A lower bound from an effective Hamiltonian: 8 electrons in 6 orbitals of NCl at 2.10 Å

NCl, with its nuclei 2.10 Å apart along z. We keep 8 electrons in 6 atom-centred combinations of ROHF/cc-pVDZ orbitals of the triplet, and freeze the other 16. They are 1 = s(N), 2 = p(N→Cl), 3 = p(Cl→N), 4 = px(Cl), 5 = px(N), 6 = py(N).
H = Σ h_pq E_pq + ½ Σ (pq|rs) (E_pq E_rs − δ_qr E_ps), where E_pq = a†_p↑ a_q↑ + a†_p↓ a_q↓. It is defined by these rounded integrals, in millihartree, with h_pq = h_qp and (pq|rs) = (qp|rs) = (rs|pq). Any others are small, and are set to zero.
h11 = −4184, h22 = −3912, h33 = −2977, h44 = −2684, h55 = −3787, h66 = −3770, h12 = −243, h13 = −100, h23 = −129, h45 = −20
(11|11) = 711, (11|22) = 673, (11|33) = 271, (11|44) = 226, (11|55) = 685, (11|66) = 680, (22|22) = 754, (22|33) = 326, (22|44) = 259, (22|55) = 660, (22|66) = 655, (33|33) = 575, (33|44) = 483, (33|55) = 282, (33|66) = 284, (44|44) = 529, (44|55) = 235, (44|66) = 237, (55|55) = 728, (55|66) = 650, (66|66) = 718
(12|12) = 124, (15|15) = 138, (16|16) = 137, (23|23) = 9, (25|25) = 41, (26|26) = 40, (34|34) = 34, (56|56) = 37
(11|12) = −33, (11|13) = 14, (11|23) = −16, (11|45) = −6, (22|12) = 52, (22|13) = 11, (22|23) = −6, (33|12) = 52, (33|13) = −11, (33|23) = 13, (44|12) = 35, (44|13) = −12, (55|12) = 16, (55|13) = 9, (55|23) = −11, (55|45) = −6, (66|12) = 15, (66|13) = 9, (66|23) = −12, (66|45) = −5
(12|13) = −8, (12|23) = 13, (12|45) = 4, (15|24) = 4, (15|25) = 20, (15|34) = 7, (16|26) = 19, (25|34) = 5

The aim is a lower bound on the lowest triplet level of one symmetry from a small matrix. The search is for the few configurations that have to be treated exactly. The exact low levels and their states were computed first, by diagonalization. No proof relies on them, but they were used to pose the problem, and help to choose the symmetry, where to start, which bounds to try or keep and when to stop. A ket such as |2ud2uu⟩ is the normalized, spin-adapted configuration with those occupations n1, n2, …, where u and d are single electrons that raise and lower the running spin by ½ (Condon–Shortley phases, creators in orbital order). Numbers are shown rounded, so 0.00 need not be exactly zero, and bounds are rounded outwards. Any number whose inputs aren't all shown comes from unrounded values, and a list of the lowest or largest may stop within a tie.

Setting up
Every term of H conserves the parity of n6 and of n4 + n5. E₁ ≤ E₂ ≤ … are the levels of H on the 26 triplet configurations of 8 electrons with n6 odd and n4 + n5 odd.
Measure energies from ⟨2ud2uu|H|2ud2uu⟩ = −16636.5. The mean field of |2ud2uu⟩, F_pq = h_pq + Σ_r n_r [(pq|rr) − ½(pr|rq)], has F11 = −911.5, F22 = −199, F33 = −328, F44 = −506, F55 = −168, F66 = −163.5, F12 = −116.5, F13 = −93, F23 = −172.5 and F45 = −40.
The lowest diagonal energies:
  |2ud2uu⟩ at 0
  ⟨2uu2du|H|2uu2du⟩ = −2(23|23) + (25|25) − ⅓(26|26) + ⅔(56|56) = −2·9 + 41 − ⅓·40 + ⅔·37 = 34.3
  ⟨2uu2ud|H|2uu2ud⟩ = −2(23|23) − ½(25|25) + (5/6)(26|26) + (4/3)(56|56) = −2·9 − ½·41 + (5/6)·40 + (4/3)·37 = 44.2
  |222u0u⟩ at 90.5, |202u2u⟩ at 121.5

Round 1
Gershgorin's theorem, with positive weights w, comes from a square (w_g c_f ± w_f c_g)² in the amplitudes of each two coupled configurations. Outside a chosen model space, it puts H above the diagonal matrix G_f = H_ff − R_f/w_f, with R_f = Σ |H_fg| w_g over the others outside. If the model space has m configurations, then by min-max level m + 1 is at least the lowest row G_f.
Take |2ud2uu⟩ as the model space. To reach a target t, start at w = 1 and keep raising each weight to the first whole number above R_f/(H_ff − t).
Take the target t = −280, the best for the fold below of ten that were tried, each raised by bisection as far as limited weights allow. Four rows fall short, the worst needing 692/401.5 = 1.7 for |202u2u⟩, 800/745 = 1.1 for |u2d2uu⟩ and 829/765.5 = 1.1 for |2udu2u⟩. The weights settle at 3 for |202u2u⟩; 2 for |2uu2du⟩, |222u0u⟩, |2022uu⟩, |u2d2uu⟩, |2udu2u⟩ and |ud2u2u⟩; 1 elsewhere. For example:
  |202u2u⟩: 121.5 − (246.1·2 to |2udu2u⟩ + 169·2 to |ud2u2u⟩ + 367 to 9 others)/3 = −278
Let i and j run over a model space, and on the span of the other configurations let H be at least a diagonal matrix with entries b_f > e. Completing the square in their amplitudes folds them into the effective Hamiltonian M_ij = H_ij − Σ_f H_if H_fj/(b_f − e) (Löwdin's partitioning). As H − e has no more negative eigenvalues than M − e, and M falls as e rises, level k is at least the lesser of e and M's k-th eigenvalue.
Fold into |2ud2uu⟩, with b_f = G_f and e = −387. This e is a round value near the best one, which was found numerically. The largest terms:
  |2202uu⟩: coupling −257; H_ff = 458.5, b_f − e = 489
  |2022uu⟩: coupling −231; H_ff = 200.5, b_f − e = 342
  |u2d2uu⟩: coupling 90.5; H_ff = 465, b_f − e = 425
  |ud22uu⟩: coupling 118; H_ff = 772.5, b_f − e = 315
Then:
  M11 = 0 − 231²/342 − 257²/489 − 118²/315 − … = −388.3
So E₁ ≥ −388.3.
A configuration with the coupling v to M's eigenvector costs the bound v²/(b_f − e), against a second-order estimate of v²/(H_ff − e). Moving it into the model space should save about the difference, but moving in a low configuration may instead raise every b_f.
Candidates:
  |2202uu⟩: H_ff = 458.5, v = −257, cost 135, estimate 78
  |2udu2u⟩: H_ff = 485.5, v = 43, cost 11, estimate 2.1
  |2022uu⟩: H_ff = 200.5, v = −230.5, cost 155, estimate 90
  |202u2u⟩: H_ff = 121.5, v = 3.54, cost 0.11, estimate 0.025
  |ud22uu⟩: H_ff = 772.5, v = 118, cost 44, estimate 12
Moving in each pair, with a new scan of the targets for each, but keeping equal weights where they do nearly as well:
  |2202uu⟩ and |2udu2u⟩, with t = −110: E₁ ≥ −340.8
  |2202uu⟩ and |2022uu⟩, with t = −180: E₁ ≥ −278.3
  |2202uu⟩ and |202u2u⟩, with t = 0.2 H_ff − 100: E₁ ≥ −350.5
  |2202uu⟩ and |ud22uu⟩, with t = −180: E₁ ≥ −326.1
  |2udu2u⟩ and |2022uu⟩, with t = −160: E₁ ≥ −319.9
  |2udu2u⟩ and |202u2u⟩, with t = −100: E₁ ≥ −366.3
  |2udu2u⟩ and |ud22uu⟩, with t = −100: E₁ ≥ −362.6
  |2022uu⟩ and |202u2u⟩, with t = −160: E₁ ≥ −337.2
  |2022uu⟩ and |ud22uu⟩, with t = −180: E₁ ≥ −318.2
  |202u2u⟩ and |ud22uu⟩, with equal weights: E₁ ≥ −369.9

Round 2
Take |2ud2uu⟩, |2202uu⟩ and |2022uu⟩ as the model space.
Take the target t = −180. Six rows fall short, the worst needing 318/214 = 1.5 for |2uu2du⟩, 279/224 = 1.2 for |2uu2ud⟩ and 649/301.5 = 2.2 for |202u2u⟩. The weights settle at 7 for |202u2u⟩; 4 for |2udu2u⟩; 3 for |2uu2du⟩, |222u0u⟩ and |ud2u2u⟩; 2 for 8 more; 1 elsewhere. For example:
  |202u2u⟩: 121.5 − (246·4 to |2udu2u⟩ + 169·3 to |ud2u2u⟩ + 500 to 8 others)/7 = −163
Fold into |2ud2uu⟩, |2202uu⟩ and |2022uu⟩, with b_f = G_f and e = −278.3. The largest terms:
  |2uu2du⟩: couplings 47, 0, 0; H_ff = 34, b_f − e = 106
  |2udu2u⟩: couplings 43, 3.5, 0; H_ff = 485.5, b_f − e = 106
  |202u2u⟩: couplings 3.5, 0, 43; H_ff = 121.5, b_f − e = 115
  |u2d2uu⟩: couplings 90.5, −117, −18; H_ff = 465, b_f − e = 264
  |ud22uu⟩: couplings 118, 0, −128; H_ff = 772.5, b_f − e = 285
Then:
  M11 = 0 − 118²/285 − 90.5²/264 − 47²/106 − … = −129.5
  M22 = 458.5 − 117²/264 − 43²/457 − 34²/647 − … = 400.1
  M33 = 200.5 − 128²/285 − 43²/115 − 124²/1015 − … = 106.7
  M13 = −230.5 + 118·128/285 + 90.5·18/264 − 11·124/1015 + … = −173.9
  M12 = −257.4 + 90.5·117/264 − 43·3.5/106 + 3.5·8.6/534 + … = −218.6
M's lower triangle:
  |2ud2uu⟩: −129.5
  |2202uu⟩: −218.6, 400.1
  |2022uu⟩: −173.9, 0.8, 106.7
Its eigenvalues are −278.3, 166.6 and 489.0. So E₁ ≥ −278.3.
The eigenvector for E₁ is (0.87, 0.28, 0.39). Candidates:
  |2uu2du⟩: H_ff = 34, v = 41, cost 16, estimate 5.4
  |2udu2u⟩: H_ff = 485.5, v = 39, cost 14, estimate 2.0
  |202u2u⟩: H_ff = 121.5, v = 20, cost 3.5, estimate 1.0
  |ud22uu⟩: H_ff = 772.5, v = 52.7, cost 9.8, estimate 2.6
Moving in each pair, with a new scan of the targets for each:
  |2uu2du⟩ and |2udu2u⟩, with t = −50: E₁ ≥ −257.3
  |2uu2du⟩ and |202u2u⟩, with t = −50: E₁ ≥ −266.0
  |2uu2du⟩ and |ud22uu⟩, with t = −170: E₁ ≥ −257.4
  |2udu2u⟩ and |202u2u⟩, with t = −90: E₁ ≥ −261.8
  |2udu2u⟩ and |ud22uu⟩, with t = −80: E₁ ≥ −263.6
  |202u2u⟩ and |ud22uu⟩, with t = −70: E₁ ≥ −267.4

Round 3
Take |2ud2uu⟩, |2202uu⟩, |2022uu⟩, |2uu2du⟩ and |2udu2u⟩ as the model space.
Take the target t = −50. Four rows fall short, the worst needing 263/94 = 2.8 for |2uu2ud⟩, 266/140.5 = 1.9 for |222u0u⟩ and 397/171.5 = 2.3 for |202u2u⟩. The weights settle at 8 for |2uu2ud⟩; 7 for |202u2u⟩; 6 for |222u0u⟩; 3 for |u2d2uu⟩, |u2u2ud⟩, |uu22ud⟩ and |ud2u2u⟩; 2 for 8 more; 1 elsewhere. For example:
  |2uu2ud⟩: 44 − (96·3 to |u2u2ud⟩ + 92·3 to |uu22ud⟩ + 164 to 4 others)/8 = −47
Fold into |2ud2uu⟩, |2202uu⟩, |2022uu⟩, |2uu2du⟩ and |2udu2u⟩, with b_f = G_f and e = −257.3. The largest terms:
  |220u2u⟩: couplings 0, 43, 0, 0, −273; H_ff = 1508.5, b_f − e = 1527
  |202u2u⟩: couplings 3.5, 0, 43, 6.1, −246; H_ff = 121.5, b_f − e = 219
  |u2u2du⟩: couplings 23, 0, 0, 104, 0; H_ff = 582, b_f − e = 296
  |u2d2uu⟩: couplings 90.5, −117, −18, 23, 4; H_ff = 465, b_f − e = 272
  |ud22uu⟩: couplings 118, 0, −128, 0, 0; H_ff = 772.5, b_f − e = 491
  |ud2u2u⟩: couplings −3.5, 0, −2.8, −6.1, 97; H_ff = 684, b_f − e = 250
Then:
  M11 = 0 − 90.5²/272 − 118²/491 − 33²/210 − … = −66.7
  M22 = 458.5 − 117²/272 − 34²/529 − 43²/1527 − … = 404.2
  M33 = 200.5 − 128²/491 − 124²/790 − 43²/219 − … = 134.5
  M44 = 34.3 − 104²/296 − 92²/508 − 43²/419 − … = −27.5
  M35 = 0 + 43·246/219 + 2.8·97/250 + 18·4/272 = 49.65
M's lower triangle:
  |2ud2uu⟩: −66.7
  |2202uu⟩: −218.3, 404.2
  |2022uu⟩: −196.1, 1.1, 134.5
  |2uu2du⟩: 33.1, 10.5, −5.6, −27.5
  |2udu2u⟩: 46.56, 11.55, 49.65, 10.0, 93.79
Its eigenvalues are −257.3, −28.4, 103.5, 214.1 and 506.3. So E₁ ≥ −257.3.
The eigenvector for E₁ is (0.83, 0.28, 0.44, −0.11, −0.18). Candidates:
  |2uu2ud⟩: H_ff = 44, v = 29, cost 4.0, estimate 2.8
  |202u2u⟩: H_ff = 121.5, v = 65, cost 19, estimate 11
  |u2d2uu⟩: H_ff = 465, v = 31, cost 3.6, estimate 1.3
  |0222uu⟩: H_ff = 1215.5, v = 63, cost 5.1, estimate 2.7
Moving in each pair, with a new scan of the targets for each:
  |2uu2ud⟩ and |202u2u⟩, with t = 10: E₁ ≥ −247.33
  |2uu2ud⟩ and |u2d2uu⟩, with t = −40: E₁ ≥ −250.76
  |2uu2ud⟩ and |0222uu⟩, with t = −40: E₁ ≥ −254.63
  |202u2u⟩ and |u2d2uu⟩, with t = −40: E₁ ≥ −245.13
  |202u2u⟩ and |0222uu⟩, with t = 0.4 H_ff − 100: E₁ ≥ −252.57
  |u2d2uu⟩ and |0222uu⟩, with t = −40: E₁ ≥ −251.89

Round 4
Take |2ud2uu⟩, |2202uu⟩, |2022uu⟩, |2uu2du⟩, |2udu2u⟩, |202u2u⟩ and |u2d2uu⟩ as the model space.
Take the target t = −40. Two rows fall short, needing 247/84 = 2.9 for |2uu2ud⟩ and 220/130.5 = 1.7 for |222u0u⟩. The weights settle at 3 for |2uu2ud⟩; 2 for |222u0u⟩; 1 elsewhere. For example:
  |2uu2ud⟩: 44 − (96 to |u2u2ud⟩ + 92 to |uu22ud⟩ + 59 to 3 others)/3 = −38
Fold into |2ud2uu⟩, |2202uu⟩, |2022uu⟩, |2uu2du⟩, |2udu2u⟩, |202u2u⟩ and |u2d2uu⟩, with b_f = G_f and e = −245.13. The largest terms:
  |220u2u⟩: couplings 0, 43, 0, 0, −273, 9, 0; H_ff = 1508.5, b_f − e = 1666
  |u2u2ud⟩: couplings 16, 0, 0, 9.0, 0, 0, 112; H_ff = 559.5, b_f − e = 279
  |u2u2du⟩: couplings 23, 0, 0, 104, 0, 0, 159; H_ff = 582, b_f − e = 536
  |u2du2u⟩: couplings 2, 4.9, 0, 3.5, 119.5, −18, 37; H_ff = 941, b_f − e = 672
  |ud22uu⟩: couplings 118, 0, −128, 0, 0, −5.7, 145; H_ff = 772.5, b_f − e = 773
  |ud2u2u⟩: couplings −3.5, 0, −2.8, −6.1, 97, −169, −2.5; H_ff = 684, b_f − e = 511
  |0222uu⟩: couplings 11, 0, 124, 0, 0, 0, −153; H_ff = 1215.5, b_f − e = 1362
Then:
  M11 = 0 − 118²/773 − 33²/207 − 23²/536 − … = −25.36
  M22 = 458.50 − 34²/680 − 43²/1666 − 8.6²/760 − … = 455.48
  M33 = 200.50 − 128²/773 − 124²/1362 − 32²/509 − … = 163.95
  M44 = 34.33 − 104²/536 − 92²/509 − 43²/506 − … = −8.09
  M37 = −18.38 + 128·145/773 + 124·153/1362 − 4.9·4.3/216 + … = 19.41
M's lower triangle:
  |2ud2uu⟩: −25.36
  |2202uu⟩: −257.36, 455.48
  |2022uu⟩: −211.90, 9.00, 163.95
  |2uu2du⟩: 44.58, 0.56, −5.94, −8.09
  |2udu2u⟩: 43.28, 9.37, 0.54, 2.01, 396.85
  |202u2u⟩: 2.87, −0.10, 40.95, 2.975, −210.906, 37.49
  |u2d2uu⟩: 54.12, −117.65, 19.41, −10.92, −2.18, −0.54, 325.18
Its lowest eigenvalues are −245.13, −57.67, −3.05, 208.16 and 305.76. So E₁ ≥ −245.13.

A trial state for E₁
Let ψ be the normalized lowest state in a trial space of selected configurations, with the mean μ (an upper bound), the residual r = (H − μ)ψ and the variance σ² = |r|². Select |2ud2uu⟩, |2202uu⟩, |2022uu⟩, |2uu2du⟩, |2udu2u⟩, |202u2u⟩ and |u2d2uu⟩. Then μ = −233.4 and σ² = 9070. Here ψ = 0.82|2ud2uu⟩ + 0.44|2022uu⟩ + 0.29|2202uu⟩ − 0.14|2uu2du⟩ − 0.12|202u2u⟩ − 0.09|2udu2u⟩ − 0.04|u2d2uu⟩.
The largest |r| are 70 on |0222uu⟩, 37 on |220u2u⟩ and 35 on |ud22uu⟩. Add all above 20, which takes the trial space from seven to 11 configurations. Then μ = −241.69 and σ² = 729.

Result
So E₁ lies in [−245.13, −241.6], a window of 3.53. Diagonalization gives E₁ = −242.439 and E₂ = −46 (computed).